Frustrating spins 3/2 and 7/2 on a triangle with a dangling site on each vertex

Sites 1, 2, 3, 5 have spin s = 7/2; sites 4, 6 have spin s = 3/2. H = Σ J Sᵢ·Sⱼ over 6 bonds:
J = 1 on 1–4, 3–6
J = −1 on 1–2, 2–3, 2–5
J = x on 1–3
As x rises from 0, bound the first point x* at which the ground state's total spin changes.

Bounds are rounded outwards (lower ones down, upper ones up), and the intercepts and slopes of the states' lines are rounded up. Percentages come from the printed bounds.

Write H = A + xB. For x ≤ 0, Lieb–Mattis applies to the sublattices {1,2,3,5} and {4,6}, of spins 4×7/2 = 14 and 2×3/2 = 3, so S = 11. Let E be the lowest energy with S = 11, and F that of the other 17 sectors. Certified diagonalization (0.5 s) gives, at x = 0:
S | multiplets | energy ≥ | slope ⟨B⟩ ≤
7 | 536 | −34.117 | 11.556
8 | 448 | −37.760 | 11.552
9 | 352 | −41.469 | 11.553
10 | 260 | −45.222 | 11.556
11 | 180 | −49.004 | 11.558
12 | 116 | −46.011 | 11.763
13 | 68 | −42.793 | 11.660
14 | 35 | −39.149 | 11.940
The 10 sectors left out have energy ≥ −35.247.

Split B into solvable pieces:
  S₁·S₃ ≥ −(7/2)×(7/2 + 1) = −15.75
So B ≥ −15.75. By Weyl, F ≥ −46.011 − 15.75x while E's state at x = 0 gives E ≤ −49.003 + 11.558x, so x* ≥ 2.992/27.308 ≥ 0.109.

E and F are concave, so they lie above their chords and below their states' lines ⟨A⟩ + x⟨B⟩. The spin holds while one of E's lines is under F's chords, and has changed once one of F's lines is under E's chords. A coarse scan first finds the spin changed at x = 1, so start there.
x = 1: E ≥ −41.878 with line −38.295 − 3.581x, and F ≥ −44.572 (S = 9) with line −36.867 − 7.704x.
  −49.003 + 11.558x minus F's chord is −2.992 at 0 and 7.127 at 1, so x* ≥ 1×2.992/10.119 ≥ 0.29.
  −36.867 − 7.704x minus E's chord is 12.137 at 0 and −2.693 at 1, so x* ≤ 1×12.137/14.83 ≤ 0.82.
x = 0.5: E ≥ −43.571 with line −48.302 + 9.465x, and F ≥ −43.036 (S = 10) with line −43.981 + 1.893x.
  [0, 0.5] is safe: at worst, at 0.5, −43.569 < −43.036.
  −48.302 + 9.465x minus F's chord is −0.5335 at 0.5 and 5.735 at 1, so x* ≥ 0.5 + 0.5×0.5335/6.2685 ≥ 0.54.
  −36.867 − 7.704x minus E's chord is 2.852 at 0.5 and −2.693 at 1, so x* ≤ 0.5 + 0.5×2.852/5.545 ≤ 0.76.
x = 0.6: E ≥ −42.693 with line −47.456 + 7.94x, and F ≥ −42.894 (S = 10) with line −43.431 + 0.897x.
  −47.456 + 7.94x minus F's chord is −0.45 at 0.5 and 0.202 at 0.6, so x* ≥ 0.5 + 0.1×0.45/0.652 ≥ 0.5690.
  −43.431 + 0.897x minus E's chord is 0.5885 at 0.5 and −0.1998 at 0.6, so x* ≤ 0.5 + 0.1×0.5885/0.7883 ≤ 0.5747.
x = 0.572: E ≥ −42.9226 with line −47.7608 + 8.4586x, and F ≥ −42.9233 (S = 10) with line −43.6131 + 1.2062x.
  −47.7608 + 8.4586x minus F's chord is −0.4955 at 0.5 and 0.0008192 at 0.572, so x* ≥ 0.5 + 0.072×0.4955/0.4963192 ≥ 0.5718.
  −43.6131 + 1.2062x minus E's chord is 0.561 at 0.5 and −0.0005536 at 0.572, so x* ≤ 0.5 + 0.072×0.561/0.5615536 ≤ 0.5720.

So 0.5718 ≤ x* ≤ 0.5720. The width is 0.035% of the lower end, and Weyl's bound reached 19% of that end. Classical spins start to cant near 0.500. Further diagonalization finds a ground state with S = 10 at x = 0.574; S = 9 at x = 1; S = 8 at x = 1.5 and 2; S = 7 at x = 3, 5 and 10.